Deep tunnelling of CF₃ in 1,1,1-trifluoro-2-iodoethane

The CF₃ group of 1,1,1-trifluoro-2-iodoethane (SMILES FC(F)(F)CI) turns about its C–C bond. In cm⁻¹, on 2π-periodic functions,

H = −0.525 d²/dφ² + V, V = 1521(1 − cos 3φ)/2 + 14(1 − cos 6φ)/2.

V was fitted to MP2/def2-TZVP energies along a relaxed scan, and F = 0.525 comes from the reduced moment of inertia; the rounded numbers define H.

The ground state, of energy E₀, has period 2π/3. The lowest level whose state gains a phase exp(2πi/3) over that angle lies higher by δ. Bound δ without subtracting two energies. All claims are about this model, not about experiment.

Bounds on E₀, δ and the integrals M and R are rounded outwards (lower ones down, upper ones up), but the tabulated q± and ψ± to the nearest. Ratios, percentages and bounds on δ come from the printed numbers.

Put θ = 3φ, let ψ be the ground state, and write M = ∫ψ² dθ and R = ∫ψ⁻² dθ over one period. Write the other state as fψ, with f(θ + 2π) = exp(2πi/3)f(θ). Then δ = min 4.725∫ψ²|f′|²/∫ψ²|f|². Over any period f changes by √3|f|, so by Cauchy–Schwarz 3|f|² ≤ R∫ψ²|f′|², and δ ≥ 14.175/(MR). Since 4·14 < 1521, V rises all the way from θ = 0 to π, and ψ falls. Now try f = 1 + (exp(2πi/3) − 1)t, with t(θ) = R⁻¹∫₀^θ ψ⁻². It has |f|² = 1 − 3t(1 − t), and ψ²t ≤ θ/R up to π, so ∫ψ²|f|² ≥ M − 3π²/R and δ ≤ 14.175/(MR − 3π²).

A rough E₀ is enough. With c = cos θ, exp(9c) has local energy 391.775 − 717.975c + 368.725c² ≥ 42.26, which is Barta's lower bound. The state cos^36(θ/2) has ⟨c⟩ = 36/37 and energy 4.725·36²/284 + 1521/74 + 14·73/(37·38) ≈ 21.562 + 20.554 + 0.727. So 42.26 ≤ E₀ ≤ 42.85.

Start at the barrier top with ψ = 1, ψ′ = 0, and follow ψ″ = qψ, q = (V − E₀)/4.725, into the well. By Sturm's comparison a larger q makes ψ larger. On 8 steps of 22.5°, use q₊ = (max V − 42.26)/4.725 or q₋ = (min V − 42.85)/4.725, with values of ψ± at each step's end:

θ | V | q₋ | q₊ | ψ₋ | ψ₊
180° to 157.5° | 1521.0 to 1465.2 | 301.0 | 313.0 | 455 | 520
157.5° to 135° | 1465.2 to 1305.3 | 267.2 | 301.1 | 288000 | 478000
135° to 112.5° | 1305.3 to 1063.5 | 216.0 | 267.3 | 9.75×10⁷ | 3.03×10⁸
112.5° to 90° | 1063.5 to 774.5 | 154.8 | 216.1 | 1.41×10¹⁰ | 1.03×10¹¹
90° to 67.5° | 774.5 to 481.4 | 92.82 | 155.0 | 7.10×10¹¹ | 1.49×10¹³
67.5° to 45° | 481.4 to 229.7 | 39.55 | 92.94 | 1.06×10¹³ | 7.52×10¹⁴
45° to 22.5° | 229.7 to 59.9 | 3.617 | 39.68 | 4.25×10¹³ | 1.13×10¹⁶
22.5° to 0° | 59.9 to 0.0 | −9.069 | 3.742 | held | 4.54×10¹⁶

The first entries are cosh(17.35π/8) and cosh(17.69π/8). ψ₋ is held constant from the step on which it would turn down, since the true ψ keeps rising. Integrating exactly, M ≤ 2∫ψ₊² ≤ 6.71×10³² and R ≤ 2∫ψ₋⁻² ≤ 0.1153, which already proves δ ≥ 1.83×10⁻³¹ cm⁻¹. The table refines the steps, and its starred rows use 42.8319 ≤ E₀ ≤ 42.8322, from 23 plane waves and a Schur complement.

steps | M | R | δ | upper/lower | time
8 | [2.00×10²⁷, 6.71×10³²] | [0.1130, 0.1153] | [1.83×10⁻³¹, 6.28×10⁻²⁶] | 340000 | 2 ms
20 | [1.25×10²⁹, 2.01×10³¹] | [0.11305, 0.11343] | [6.21×10⁻³⁰, 1.01×10⁻²⁷] | 160 | 3 ms
100 | [9.73×10²⁹, 2.77×10³⁰] | [0.113067, 0.113118] | [4.52×10⁻²⁹, 1.29×10⁻²⁸] | 2.9 | 10 ms
500 | [1.45×10³⁰, 1.86×10³⁰] | [0.113073, 0.113102] | [6.73×10⁻²⁹, 8.65×10⁻²⁹] | 1.29 | 40 ms
2500 | [1.57×10³⁰, 1.71×10³⁰] | [0.113075, 0.113100] | [7.32×10⁻²⁹, 7.99×10⁻²⁹] | 1.092 | 200 ms
2500* | [1.579×10³⁰, 1.645×10³⁰] | [0.1130975, 0.1130986] | [7.61×10⁻²⁹, 7.94×10⁻²⁹] | 1.043 | 200 ms
20000* | [1.6078×10³⁰, 1.6160×10³⁰] | [0.11309798, 0.11309812] | [7.755×10⁻²⁹, 7.796×10⁻²⁹] | 1.0053 | 1.4 s

At 2500 steps the rough E₀ accounts for 52% of ln(upper/lower). In the end E₀ is known to 0.0003 cm⁻¹ and δ to 4.1×10⁻³¹, or 0.53% of itself; subtraction would need both levels to 33 digits (uncertified, it gives 7.7757×10⁻²⁹). Half a tunnelling period of the CF₃ group in 1,1,1-trifluoro-2-iodoethane is about 2.2×10¹⁷ s. Mathieu's deep-well formula 28.35·√(2/π)·s^(3/4)·exp(−4√s), with s = 1521/4.725 ≈ 321.905 and the term 14(1 − cos 6φ)/2 ignored, gives 1.17×10⁻²⁸, or 1.51 times the lower bound.

Gaps and ratios use the printed bounds unless stated. Intermediate decimals and uncertified values are each rounded from full precision. The final bounds are the row with 20000 steps, and the worked staircase is the first row.